Closing an energy window from both sides: 8 electrons in 7 orbitals of the molecule CH₅BOS (SMILES BOSC) with its H5–B–O–S dihedral at 0°

The molecule CH₅BOS (SMILES BOSC), turned about its B–O bond so that the dihedral H5–B–O–S is 0° (from 180°). Bond lengths in Å: O–S 1.65; S–C 1.81. We keep 8 electrons in 7 localized RHF/cc-pVDZ orbitals, and freeze the other 32. Filled in the mean field: 1 = σ(O–S), 2 = σ(S–C), 3 = sp(O), 4 = p(S). Empty: 5 = p(B), 6 = σ*(O–S), 7 = σ*(S–C).

H = Σ h_pq E_pq + ½ Σ (pq|rs)(E_pq E_rs − δ_qr E_ps), where E_pq = a_p†a_q + b_p†b_q, and a and b annihilate up and down electrons. Our bounds are for this finite model, defined by these rounded integrals, with h_pq = h_qp, (pq|rs) = (qp|rs) = (rs|pq) and all others zero. Repulsion integrals under 8 were replaced by their mean field. All energies are in millihartree.
h11 = −4190, h22 = −3231, h33 = −3694, h44 = −2892, h55 = −1931, h66 = −3074, h77 = −2441, h12 = −105, h13 = −217, h16 = −235, h17 = 52, h23 = 70, h26 = 80, h27 = −319, h36 = −145, h37 = −35, h45 = −53, h67 = 155
(11|11) = 757, (11|22) = 328, (11|33) = 604, (11|44) = 365, (11|55) = 332, (11|66) = 558, (11|77) = 328, (22|22) = 621, (22|33) = 237, (22|44) = 397, (22|55) = 189, (22|66) = 364, (22|77) = 524, (33|33) = 839, (33|44) = 270, (33|55) = 365, (33|66) = 461, (33|77) = 252, (44|44) = 478, (44|55) = 192, (44|66) = 403, (44|77) = 371, (55|55) = 468, (55|66) = 261, (55|77) = 188, (66|66) = 509, (66|77) = 356, (77|77) = 497
(12|12) = 8, (13|13) = 45, (14|14) = 12, (15|15) = 10, (16|16) = 139, (17|17) = 14, (24|24) = 27, (26|26) = 17, (27|27) = 125, (35|35) = 13, (36|36) = 24, (37|37) = 11, (46|46) = 23, (47|47) = 20, (67|67) = 23
(11|12) = 22, (11|13) = 33, (11|16) = 129, (11|17) = −29, (11|23) = −14, (11|26) = −23, (11|27) = 65, (11|36) = 35, (11|37) = 20, (11|67) = −52, (22|13) = −9, (22|16) = −55, (22|17) = 28, (22|26) = −8, (22|27) = −23, (22|36) = 15, (22|37) = −26, (22|45) = 16, (33|13) = 41, (33|16) = 171, (33|17) = −42, (33|26) = −13, (33|27) = 39, (33|36) = 28, (33|37) = 60, (33|67) = −38, (44|16) = −61, (44|17) = 9, (44|27) = 77, (44|36) = 13, (44|37) = −12, (44|45) = 21, (55|16) = 68, (55|17) = −14, (55|26) = −10, (55|27) = 12, (55|37) = 20, (55|45) = −20, (55|67) = −21, (66|12) = 10, (66|13) = 24, (66|16) = 37, (66|17) = −15, (66|23) = −8, (66|27) = 73, (66|36) = 25, (66|37) = 8, (66|45) = 11, (66|67) = −17, (77|16) = −43, (77|17) = 22, (77|27) = −41, (77|36) = 12, (77|37) = −22, (77|45) = 14
(12|26) = −10, (12|27) = 13, (12|67) = −11, (13|16) = 12, (13|36) = 27, (14|46) = −15, (16|17) = −29, (16|27) = −19, (16|36) = 9, (16|37) = 24, (16|67) = −20, (17|26) = −8, (23|27) = −11, (24|47) = 21, (26|67) = 16, (27|67) = −8

We want a narrow window on the energy E of the lowest singlet. Is the lower bound or the trial state more at fault? The variational 2-RDM (two-electron reduced density matrix) lower bound, or bootstrap, is a semidefinite program. Its unknowns are the one- and two-body moments (expectation values), and it minimizes ⟨H⟩ under conditions that the true state meets. The moments that it finds, the minimizer, need not be those of any state. They can be taken real, and averaged over spin rotations and the changes of orbitals' signs that leave H unchanged. We start with the sum rules ⟨N⟩ = 8, ⟨E_pq N⟩ = 8⟨E_pq⟩ and ⟨S²⟩ = 0, and with ⟨O†O⟩ ≥ 0 for every O that removes two electrons (the P condition), adds two (Q) or moves one (G). At each step we try further conditions, going on to larger ones, up to a limit, if none gains much. We shortlist them by their results, and from that list keep the cheapest that gains at least half as much as the best. We then try some larger trial states, and take the smallest that would gain more than that condition did. As if full CI were out of reach, we allow at most 416 coefficients.

For orbital 1, say, α1 = a1†a1, β1 = b1†b1, α1′ = 1 − α1, n1 = E11, m1 = 2 − n1, S1 is its spin, and z1 and s1 project on zero and single occupation. A configuration lists the number of electrons in each orbital. The upper bound comes from a cheap configuration-interaction (CI) trial state, here CI in the configurations 2222000, 0222020, 2022002, 1212011, 0222011, 1122011, 2220020 and 2220002, at −16724.831. Its main configurations, with their weights rounded down, are 2222000 98.3%, 2022002 0.75%, 0222020 0.63%, 2220020 0.06%, 0222011 0.06%, 1212011 0.05%. We start from the minimizer's likeliest configuration, and add others, now and later, in order of their gains in perturbation theory. Numbers are computed in floating point unless they are called proved. Proved bounds are rounded outwards. Unproved energies and gains can be off by 1 in their last digit, as we round them so that they add up. Working uses the printed numbers, an expectation value given without working uses the unrounded moments, and a 0 may be a small number rounded.

Step 1. P, Q and G give −16728.029, which leaves a gap of 3.198. We show a few of the moments, rounded, in units of 10⁻⁵. We mostly pick ones that differ a lot from the trial state's, or that a test below depends on.
moment | meaning | trial state | minimizer
n5 | electrons in p(B) | 0 | 251
z2 | σ(S–C) empty | 757 | 835
z4 | p(S) empty | 97 | 166
m1n5 | holes in σ(O–S) times electrons in p(B) | 0 | 350
m2n6 | holes in σ(S–C) times electrons in σ*(O–S) | 29 | 663
S4·S5 | spin correlation of p(S) and p(B) | 0 | −47
E61² | a pair from σ(O–S) to σ*(O–S) | −15814 | −16670
Against the trial state, the minimizer changes the terms of H that move no electrons by +5.14. Among the others, it saves most on moving a pair from σ(O–S) to σ*(O–S) (−1.19), then a pair from sp(O) to σ*(O–S) (−1.02), then two electrons from σ(O–S) and sp(O) to σ*(O–S) and σ*(S–C) (−0.87).
With K = n5 + n6 + n7 electrons excited, ⟨K(K − 1)⟩/⟨K⟩ would be 1 for double excitations alone. It is 1.00 in the trial state and 1.57 in the minimizer, whose excitations come in larger bunches.

Erdahl's T1 condition is ⟨O†O + OO†⟩ ≥ 0 for any sum O of products of three annihilators. The three-body terms cancel. T2 is like T1, but for products of a creator followed by two annihilators. The negative eigenvalues of the whole T1 matrix, over spin orbitals, add up to −3138 in those units, with most weight on products of the orbitals 267 (12%), 135 (10%), 127 (7%) and 356 (5%). Those of T2 add up to −20310, led by 1†27 (4%), 7†17 (3%), 7†67 (3%) and 6†16 (3%).

To find the numbered tests, we scan thousands of simple inequalities at the minimizer, and pick a few that it breaks, favouring short ones with a large estimated gain.

(1) The spin of p(B) can couple to p(S) only while that holds one electron, and S4·S5 is −¾ in a singlet and ¼ in a triplet. So S4·S5 ≥ −¾ s4.
⟨¾ s4 + S4·S5⟩ = ¾(28) + (−47) = −26, which is impossible. The trial state gives 0.

(2) X = α1′ + α2′ + α3′ − β2′ − α5 takes integer values, so X(X − 1) ≥ 0.
⟨½X(X − 1)⟩ = ⟨β2′ + α5 + α1′α2′ − α1′β2′ + α1′α3′ − α1′α5 − α2′β2′ + α2′α3′ − β2′α3′ − α2′α5 + β2′α5 − α3′α5⟩ = 857 + 125 + 120 − 145 + 24 − 88 − 835 + 70 − 68 − 62 + 40 − 75 = −37, which is impossible. The trial state gives 15.3. Mixing in 37/52.3 ≈ 71% of the trial state would repair it, so alone it can close at most that much of the gap.

T2′ extends T2 by letting each of its two squares add its own single annihilators, on any of the same orbitals, to O. Braces limit O to some orbitals. Three sets in braces give the orbitals for each of O's three factors. We can ask that a few orbitals have a positive reduced density matrix, with only the electron numbers and spins that the other orbitals can complete. Its higher moments are new unknowns, shared with any other condition on those orbitals.
A condition's cost is its number of Lagrange multipliers: one for an equation or inequality, and r(r + 1)/2 for each spin block with r rows, which makes 3724 for P, Q and G. Its least eigenvalue is that of its matrix at the current minimizer, in the moments' units, with a row for each distinct product of operators. Its gain is the rise in the bound when we add it and solve again. A density matrix has a row for each allowed state. Higher moments are chosen to make the least eigenvalue as large as possible, even where kept conditions share them.
To search for good orbitals for a type of condition, we estimate the gains of many choices, solve with up to three of the most promising, and list the best. Other candidates may just take the orbitals of a numbered test. In all we solve with 15 conditions, and list 7.
condition | cost | least eigenvalue | gain
(2) alone | 1 | – | 0.041
(1) alone | 1 | – | 0.040
T1 on {2,4,7} | 37 | −21 | 0.037
(1) for every choice of orbitals | 42 | – | 0.040
density matrix of {2,6,7} | 105 | −12 | 0.347
T2′ on {6,7}†{1,2}{6,7} | 336 | −138 | 0.334
T2 on {1,2,6,7}†{2}{1,2,6,7} | 484 | −122 | 0.420
We keep the density matrix of {2,6,7}, and the gap falls to 2.851.

We can also lower the upper bound. The trial state has 10 coefficients, one for each spin-adapted configuration, and we try some with more.
trial state | coefficients | fall in energy
the same CI with 2202020 and 1222010 added | 12 | 0.458
CI with a fixed number of electrons in each group of orbitals (2 in {1,6}, 2 in {2,7}, 2 in {3,5}, 2 in {4}) | 37 | −2.550
CISD (up to two electrons moved from 2222000) | 91 | 1.204
CI with at most two singly occupied orbitals | 245 | −0.241
We move to the same CI with 2202020 and 1222010 added, at −16725.289, and the gap falls to 2.393.

Step 2.
moment | meaning | trial state | minimizer
n5 | electrons in p(B) | 0 | 223
z4 | p(S) empty | 95 | 161
m1n5 | holes in σ(O–S) times electrons in p(B) | 0 | 325
n5n7 | electrons in p(B) times electrons in σ*(S–C) | 0 | 408
E61² | a pair from σ(O–S) to σ*(O–S) | −15940 | −16768
⟨K(K − 1)⟩/⟨K⟩ is 1.48, against 0.99 in the trial state.

The negative eigenvalues of T1 add up to −2946, led by 135 (13%), 467 (8%), 167 (6%) and 267 (5%). Those of T2 add up to −18005, led by 7†25 (4%), 1†27 (3%), 6†25 (3%) and 2†16 (3%).

(3) X = β1′ + β3′ + β4′ − α4′ − β5 takes integer values, so X(X − 1) ≥ 0.
⟨½X(X − 1)⟩ = ⟨α4′ + β5 + β1′β3′ − β1′α4′ + β1′β4′ − β1′β5 − β3′α4′ + β3′β4′ − β3′β5 − α4′β4′ + α4′β5 − β4′β5⟩ = 177 + 111 + 24 − 43 + 45 − 90 − 54 + 49 − 74 − 161 + 9 − 36 = −43, which is impossible. The trial state gives 13.2. So alone it can close at most 43/56.2 ≈ 77% of the gap.

(4) W = 3 S4·S5 + S3·S4 vanishes unless p(S) has an unpaired electron. If only orbital 5 has one too, W ≥ −9/4, and if only 3 has, W ≥ −¾. If both have, W is 1 in the quartet and −1 ± ½√7 in the doublets. So, rounding down, W ≥ −(19/8) s4.
⟨(19/8) s4 + 3 S4·S5 + S3·S4⟩ = (19/8)(32) + 3(−41) + (−7) = −54, which is impossible. The trial state gives 0.

Doublet or quartet limits O to that spin.
We solve with 11 conditions, and list 7.
condition | cost | least eigenvalue | gain
(4) alone | 1 | – | 0.019
(3) alone | 1 | – | 0.070
doublet T2 on {1,2,3}†{1,2}{6,7} | 300 | −79 | 0.182
T2 on {1,2,6,7}†{2}{1,2,6,7} | 484 | −88 | 0.173
density matrix of {1,2,6,7} | 902 | −3.1 | 0.570
T1 on {5,6}{3,5,7}{1,2,3,6,7} | 925 | −58 | 0.208
T2′ on {1,2,3,7}†{1,2}{6,7} | 1039 | −84 | 0.271
We keep the density matrix of {1,2,6,7}, and the gap falls to 1.823.

trial state | coefficients | fall in energy
the same CI with 0022022, 2022020, 2202200, 0222002, 1212020, 1122020, 0212021 and 1122002 added | 20 | 0.717
CI with no singly occupied orbital (DOCI) | 35 | −2.412
CISD (up to two electrons moved from 2222000) | 91 | 0.746
multireference CISD (up to two electrons moved from 2222000 or 2022002) | 148 | 0.983
We move to the same CI with 0022022, 2022020, 2202200, 0222002, 1212020, 1122020, 0212021 and 1122002 added, at −16726.006, and the gap falls to 1.106.

Step 3. The unit is now 10⁻⁴.
moment | meaning | trial state | minimizer
n5 | electrons in p(B) | 1 | 18
m3n5 | holes in sp(O) times electrons in p(B) | 2 | 28
n5n6 | electrons in p(B) times electrons in σ*(O–S) | 0 | 29
n5n7 | electrons in p(B) times electrons in σ*(S–C) | 0 | 33
E61E73 | electrons from σ(O–S) to σ*(O–S) and from sp(O) to σ*(S–C) | −507 | −636
Against the trial state, the minimizer changes the terms of H that move no electrons by +2.10. Among the others, it saves most on moving two electrons from σ(O–S) and sp(O) to σ*(O–S) and σ*(S–C) (−0.62), then an electron from σ(O–S) to σ*(O–S) (−0.34), then an electron from σ(O–S) to sp(O) (−0.29).
⟨K(K − 1)⟩/⟨K⟩ is 1.33, against 1.01 in the trial state.

The negative eigenvalues of T1 add up to −219, led by 135 (14%), 467 (14%), 125 (11%) and 367 (11%). Those of T2 add up to −1212, led by 5†67 (5%), 7†25 (4%), 2†37 (4%) and 6†25 (4%).

(5) X = β6 + β7 − α4′ − β5 takes integer values, so X(X − 1) ≥ 0.
⟨½X(X − 1)⟩ = ⟨α4′ + β5 + α4′β5 − α4′β6 − α4′β7 − β5β6 − β5β7 + β6β7⟩ = 14 + 9 + 1 − 13 − 7 − 7 − 8 + 4 = −7, which is impossible. The trial state gives 2.8. So alone it can close at most 7/9.8 ≈ 71% of the gap.

(6) This tests the amplitude for moving a pair from σ(O–S) to sp(O) with the T1 operators u = a3b3a5 and v = a1b1a5, writing (u,v) for ⟨u†v + vu†⟩.
(u,u) = ⟨α3β3α5 + α3′β3′α5′⟩ = ⟨α5 + α3′β3′ − α3′α5 − β3′α5⟩ = 9 + 8 − 7 − 7 = 3
(v,v) = ⟨α1β1α5 + α1′β1′α5′⟩ = ⟨α5 + α1′β1′ − α1′α5 − β1′α5⟩ = 9 + 78 − 6 − 6 = 75
(u,v) = ⟨a3†b3†b1a1⟩ = 20
For O = 4u − v, (O,O) = 16(3) + 75 − 8(20) = −37, which is impossible. The trial state gives 13.7.

We solve with 18 conditions, and list 9. From a long list like this one we also drop some at random, but never the best of all.
condition | cost | least eigenvalue | gain
(5) alone | 1 | – | 0.049
(6) with any coefficients | 3 | −2.2 | 0.024
T1 on {1,3,5,6} | 220 | −3.5 | 0.095
T2′ on {1,2,3}†{6}{1,2,3} | 396 | −5.0 | 0.072
T2′ on {1,2,3,7}†{1,2}{6,7} | 1039 | −3.7 | 0.048
T1 on {3,5,7}{5,6,7}{1,2,3,5,6} | 1312 | −4.3 | 0.187
density matrices of {1,2,3,6} and {1,3,6,7} | 1804 | −0.17 | 0.384
T1 on {1,3,4,5,6,7} | 2695 | −4.9 | 0.297
T2 on {1,2,3,7}†{1,3,7}{2,6,7} | 2874 | −7.0 | 0.232
We keep the density matrices of {1,2,3,6} and {1,3,6,7}, and the gap falls to 0.722.

trial state | coefficients | fall in energy
the same CI with 2212010 and 0222200 added | 22 | 0.088
the same CI with 2212010, 0222200, 2112002 and 2202002 added | 24 | 0.160
CISD (up to two electrons moved from 2222000) | 91 | 0.029
CISDT (up to three electrons moved from 2222000) | 255 | 0.143
The condition gained more, so the trial state stays.

Step 4. The unit is now 10⁻⁵.
moment | meaning | trial state | minimizer
n5 | electrons in p(B) | 12 | 113
m1n5 | holes in σ(O–S) times electrons in p(B) | 0 | 188
m3n5 | holes in sp(O) times electrons in p(B) | 24 | 164
n5n6 | electrons in p(B) times electrons in σ*(O–S) | 0 | 196
E61E73 | electrons from σ(O–S) to σ*(O–S) and from sp(O) to σ*(S–C) | −5068 | −5801
⟨K(K − 1)⟩/⟨K⟩ is 1.18, against 1.01 in the trial state.

The negative eigenvalues of T1 add up to −924, led by 467 (27%), 135 (27%), 115 (7%) and 356 (5%). Those of T2 add up to −5202, led by 1†47 (6%), 6†15 (5%), 5†67 (5%) and 6†35 (4%).

(7) This tests the spins and occupations of σ(O–S), sp(O) and p(B) with the T1 operators u = a1b3a5 and v = b1a3a5.
(u,u) = ⟨α1β3α5 + α1′β3′α5′⟩ = ⟨α5 + α1′β3′ − α1′α5 − β3′α5⟩ = 57 + 31 − 46 − 45 = −3, which is already impossible
(v,v) = ⟨β1α3α5 + β1′α3′α5′⟩ = ⟨α5 + β1′α3′ − β1′α5 − α3′α5⟩ = 57 + 31 − 47 − 36 = 5
(u,v) = ⟨−a1†b3†b1a3⟩ = −11
For O = u + v, (O,O) = −3 + 5 + 2(−11) = −20, which is impossible. The trial state gives 31.

We solve with 11 conditions, and list 7.
condition | cost | least eigenvalue | gain
T1 on {1}{3}{5} | 4 | −22 | 0.014
density matrix of {1,3,5} | 105 | −1.9 | 0.078
T1 on {5}{1,3,6}{3,6,7} | 126 | −44 | 0.097
T1 on {1,3,5,6,7} | 875 | −44 | 0.100
T2 on {1,5,6,7}†{5,6}{1,3,6} | 1200 | −36 | 0.081
T1 on {1,3,4,5,6,7} | 2695 | −47 | 0.161
T2′ on {3,5,6,7}†{1,3,6}{3,5,7} | 3609 | −34 | 0.062
We keep T1 on {5}{1,3,6}{3,6,7}, and the gap falls to 0.625.

trial state | coefficients | fall in energy
the same CI with 2212010, 0222200, 2112002 and 2202002 added | 24 | 0.160
the same CI with 2212010, 0222200, 2112002, 2202002, 2212001, 1022012, 2020022 and 2202011 added | 28 | 0.242
multireference CISD (up to two electrons moved from 2222000 or 2022002) | 148 | 0.266
multireference CISD (up to two electrons moved from 2222000, 2022002 or 0222020) | 202 | 0.342
We move to the same CI with 2212010, 0222200, 2112002 and 2202002 added, at −16726.166, and the gap falls to 0.465.

Step 5.
moment | meaning | trial state | minimizer
n5 | electrons in p(B) | 16 | 135
z4 | p(S) empty | 93 | 109
S4·S5 | spin correlation of p(S) and p(B) | 0 | −54
E61 | an electron from σ(O–S) to σ*(O–S) | −1982 | −1997
E61E73 | electrons from σ(O–S) to σ*(O–S) and from sp(O) to σ*(S–C) | −5019 | −5642
Against the trial state, the minimizer changes the terms of H that move no electrons by +1.22. Among the others, it saves most on moving two electrons from σ(O–S) and sp(O) to σ*(O–S) and σ*(S–C) (−0.30), then an electron from σ(O–S) to σ*(O–S) (−0.25), then an electron from p(S) to p(B) (−0.13).
⟨K(K − 1)⟩/⟨K⟩ is 1.16, against 1.01 in the trial state.

The negative eigenvalues of T1 add up to −527, led by 467 (20%), 445 (8%), 366 (6%) and 247 (6%). Those of T2 add up to −4070, led by 6†45 (5%), 4†36 (4%), 5†67 (4%) and 6†35 (3%).

(8) W = 5 S4·S5 − 3 S1·S4 vanishes unless p(S) has an unpaired electron. If only orbital 5 has one too, W ≥ −15/4, and if only 1 has, W ≥ −¾. If both have, W is ½ in the quartet and −4 or 3 in the doublets. So W ≥ −4 s4.
⟨4 s4 + 5 S4·S5 − 3 S1·S4⟩ = 4(58) + 5(−54) − 3(3) = −47, which is impossible. The trial state gives 0.

We solve with 16 conditions, and list 9.
condition | cost | least eigenvalue | gain
(8) alone | 1 | – | 0.008
density matrix of {1,4,5} | 105 | −1.0 | 0.021
density matrix of {3,4,5,6} | 902 | −0.93 | 0.075
doublet T2 on {4,5,6}†{4,5}{2,4,6,7} | 1035 | −28 | 0.031
T1 on {4,5}{1,2,3,6,7}{1,2,3,6,7} | 1485 | −25 | 0.047
T1 on {1,3,4,5,6,7} | 2695 | −23 | 0.064
T2′ on {1,3,4,6}†{1,3,4,5}{1,3,4,6} | 6073 | −28 | 0.048
all of T1 | 6958 | −31 | 0.150
quartet T2 on {1,3,4,5,6,7}†{1,3,4,5,6,7}{2,3,4,5,6,7} | 8001 | −36 | 0.120
We keep the density matrix of {3,4,5,6}, and the gap falls to 0.390.

trial state | coefficients | fall in energy
the same CI with 2212001 and 1022012 added | 26 | 0.053
the same CI with 2212001, 1022012, 2020022 and 2202011 added | 28 | 0.082
the same CI with 2212001, 1022012, 2020022, 2202011, 0122012, 1202012, 0220022 and 1212200 added | 32 | 0.108
multireference CISD (up to two electrons moved from 2222000 or 2022002) | 148 | 0.106
We move to the same CI with 2212001, 1022012, 2020022 and 2202011 added, at −16726.248, and the gap falls to 0.308.

Step 6. The unit is now 10⁻⁴.
moment | meaning | trial state | minimizer
m4 | holes in p(S) | 19 | 27
n5 | electrons in p(B) | 2 | 11
n5n7 | electrons in p(B) times electrons in σ*(S–C) | 0 | 11
S4·S5 | spin correlation of p(S) and p(B) | 0 | −5
E61E73 | electrons from σ(O–S) to σ*(O–S) and from sp(O) to σ*(S–C) | −526 | −560

The negative eigenvalues of T1 add up to −29, led by 467 (15%), 356 (13%), 156 (9%) and 135 (7%). Those of T2 add up to −196, led by 1†47 (4%), 6†16 (3%), 4†16 (3%) and 6†15 (3%).

condition | cost | least eigenvalue | gain
all of T1 | 6958 | −1.9 | 0.081
T2 on {1,2,3,4,6,7}†{1,2,6}{1,2,3,4,6,7} | 15831 | −2.6 | 0.071
doublet T2 on {1,2,3,4,6,7}†{1,4,6,7}{1,2,4,5,6,7} | 18528 | −2.7 | 0.056
T2′ on {1,3,4,5,6,7}†{1,3,4,6}{1,5,6,7} | 19371 | −4.2 | 0.037
We keep all of T1, and the gap falls to 0.227.

trial state | coefficients | fall in energy
the same CI with 1212002, 0122012, 0220022 and 1212200 added | 32 | 0.029
the same CI with 1212002, 0122012, 0220022, 1212200, 1222001, 1022021, 1112012 and 1202012 added | 37 | 0.057
multireference CISD (up to two electrons moved from 2222000 or 2022002) | 148 | 0.024
multireference CISD (up to two electrons moved from 2222000, 2022002 or 0222020) | 202 | 0.100
We move to multireference CISD (up to two electrons moved from 2222000, 2022002 or 0222020), at −16726.348, and the gap falls to 0.127.

We stop here, as the gap is under 0.3.

These six additions cost 10797. Leaving out each addition in turn would lose 0.000, 0.056, 0.136, 0.000, 0.006 and 0.081. So T1 on {5}{1,3,6}{3,6,7}, for one, could now be dropped. For comparison, with the last trial state, P, Q and G would leave 0.509 with all of T1 at a cost of 6958, or 0.030 with all of T2′ at a cost of 74781.

For the conditions that we kept, the Lagrange multipliers write H as a constant plus terms with nonnegative expectation values (a sum-of-squares certificate, too long to print). Rounding them and the trial state, checking in exact arithmetic and rounding the result outwards proves −16726.476 ≤ E ≤ −16726.348.
Evaluating the certificate in the trial state shows where the remaining gap is, rounded so as to add up: 0.004 in P, 0.014 in Q, 0.037 in G, 0.003 in the density matrix of {1,2,6,7}, 0.015 in the density matrices of {1,2,3,6} and {1,3,6,7}, 0.006 in the density matrix of {3,4,5,6} and 0.048 in all of T1. The other conditions have under 0.001 each. Full CI, which is affordable here, gives −16726.366, so 0.018 of the gap is the trial state's own error.